Free energy of a lattice gas with plaquette interactions

Each site of the infinite square lattice is empty (0) or occupied (1). Every 2×2 block has Boltzmann weight 2 with no particle, one particle or just a diagonal pair; 1 with just an adjacent pair; and is otherwise forbidden. Bound κ = lim Z^(1/N), where Z sums these weights on a rectangle of N sites with free boundaries. The free energy per site is −kT ln κ.

Bounds are rounded outwards (lower ones down, upper ones up), and the gaps between them come from the printed numbers.

Let λₙ and μₙ be the growth factors of Z per row on an open strip and on a cylinder, with rows of n sites. Building Z column by column instead uses a matrix S that is symmetric, because the weights are mirror symmetric. Rayleigh's principle for S, with half of a strip as trial vector, gives κ^(n−m) ≥ λₙ/λₘ for odd m < n, and tr Sⁿ gives κⁿ ≤ μₙ for even n (Calkin–Wilf).

Each growth factor is the top eigenvalue of a transfer matrix T. Rows equivalent under spatial symmetry form one class. Entry (i, j) sums the weights of all rows of class j that can follow one of class i. Rows that are forbidden, or that nothing can follow, are left out.

Strip of 1, on 0, 1: T = [1 1; 1 1], so λ₁ = 2.
Strip of 2, on 00, 01, 11: T = [2 4 1; 2 3 0; 1 0 0] has the characteristic factor x² − 6x + 3, so λ₂ = 3 + √6 ≈ 5.4495.
Cylinder of 2, joined both ways round, on 00, 01, 11: T = [4 8 1; 4 5 0; 1 0 0] has the characteristic factor x³ − 9x² − 13x + 5, so μ₂ ≈ 10.224.
Strip of 3, on 000, 001, 010, 011, 101, 111: T = [4 8 4 4 4 1; 4 6 4 2 2 0; 4 8 1 0 4 0; 2 2 0 0 0 0; 4 4 4 0 1 0; 1 0 0 0 0 0] maps (257, 206, 207, 54, 166, 15) to (4399, 3532, 3547, 926, 2846, 257), so 4399/257 ≤ λ₃ ≤ 926/54. Numerically, λ₃ ≈ 17.135.
Cylinder of 3, on 000, 001, 011, 111: T = [8 24 12 1; 8 18 4 0; 4 4 0 0; 1 0 0 0] maps (295, 229, 71, 10) to (8718, 6766, 2096, 295), so 295/10 ≤ μ₃ ≤ 8718/295. Numerically, μ₃ ≈ 29.547.
Strip of 4, on 0000, 0001, 0010, 0011, 0101, 0110, 0111, 1001, 1011, 1111: T = [8 16 16 8 16 4 4 8 8 1; 8 12 16 4 12 4 2 4 2 0; 8 16 10 4 10 0 0 8 4 0; 4 4 4 2 0 0 0 0 0 0; 8 12 10 0 9 0 0 4 0 0; 4 8 0 0 0 0 0 4 0 0; 2 2 0 0 0 0 0 0 0 0; 8 8 16 0 8 4 0 2 0 0; 4 2 4 0 0 0 0 0 0 0; 1 0 0 0 0 0 0 0 0 0] maps (266, 214, 209, 54, 170, 65, 18, 172, 44, 5) to (14113, 11368, 11110, 2864, 9004, 3464, 960, 9148, 2328, 266), so 2328/44 ≤ λ₄ ≤ 960/18. Numerically, λ₄ ≈ 53.096.
Cylinder of 4, on 0000, 0001, 0011, 0101, 0111, 1111: T = [16 64 32 32 16 1; 16 52 16 20 4 0; 8 16 4 0 0 0; 16 40 0 17 0 0; 4 4 0 0 0 0; 1 0 0 0 0 0] maps (93, 72, 21, 57, 7, 1) to (8705, 6736, 1980, 5337, 660, 93), so 93 ≤ μ₄ ≤ 660/7. Numerically, μ₄ ≈ 93.617.

Each eigenvalue lies between a Rayleigh quotient and the largest ratio (Tv)ᵢ/vᵢ of a positive vector (Collatz–Wielandt), and what follows uses those enclosures unrounded, or the exact values. The table skips some odd n, takes the best m, and gives the least gap so far in ln κ over the estimated entropy, Δ ≈ 0.484 per site.
n | m | κ ≥ | κ ≤ | gap/Δ | time
2 | 1 | 2.7247 | 3.1975 | 33% | <0.01 s
3 | 1 | 2.9270 | – | 18% | <0.01 s
4 | 3 | 3.0986 | 3.1106 | 0.80% | <0.01 s
5 | 3 | 3.1036 | – | 0.47% | <0.01 s
6 | 5 | 3.10709 | 3.10752 | 0.029% | <0.01 s
8 | 7 | 3.107331 | 3.107351 | 0.0013% | <0.01 s
10 | 9 | 3.1073389 | 3.1073401 | 8.0×10⁻⁵% | 0.01 s
12 | 11 | 3.107339111 | 3.107339193 | 5.5×10⁻⁶% | 0.04 s
14 | 13 | 3.1073391182 | 3.1073391248 | 4.4×10⁻⁷% | 0.1 s

Parity matters here: λ₃/λ₂ = 3.144 exceeds κ and μ₃^(1/3) = 3.092 is below κ. The trial vector may also weight the states 0, 1 along each side of the strip: (2, 1) lifts √(λ₃/λ₁) from 2.9270 to 3.0734, and (5, 3) lifts √(λ₅/λ₃) from 3.10365 to 3.10712.

Altogether 1.1337667709 ≤ ln κ ≤ 1.1337667731. With all weights raised to the powers 1 ∓ 0.0002, μ₁₄ gives κ ≤ 3.1069352515 and κ ≤ 3.1077430573. As ln κ is convex in that power, chords to κ ≥ 3.1073391182 bound its slope, the mean log weight per site: 0.649901 ≤ ⟨ln w⟩ ≤ 0.649934. So the entropy has 0.483832 ≤ ln κ − ⟨ln w⟩ ≤ 0.483866.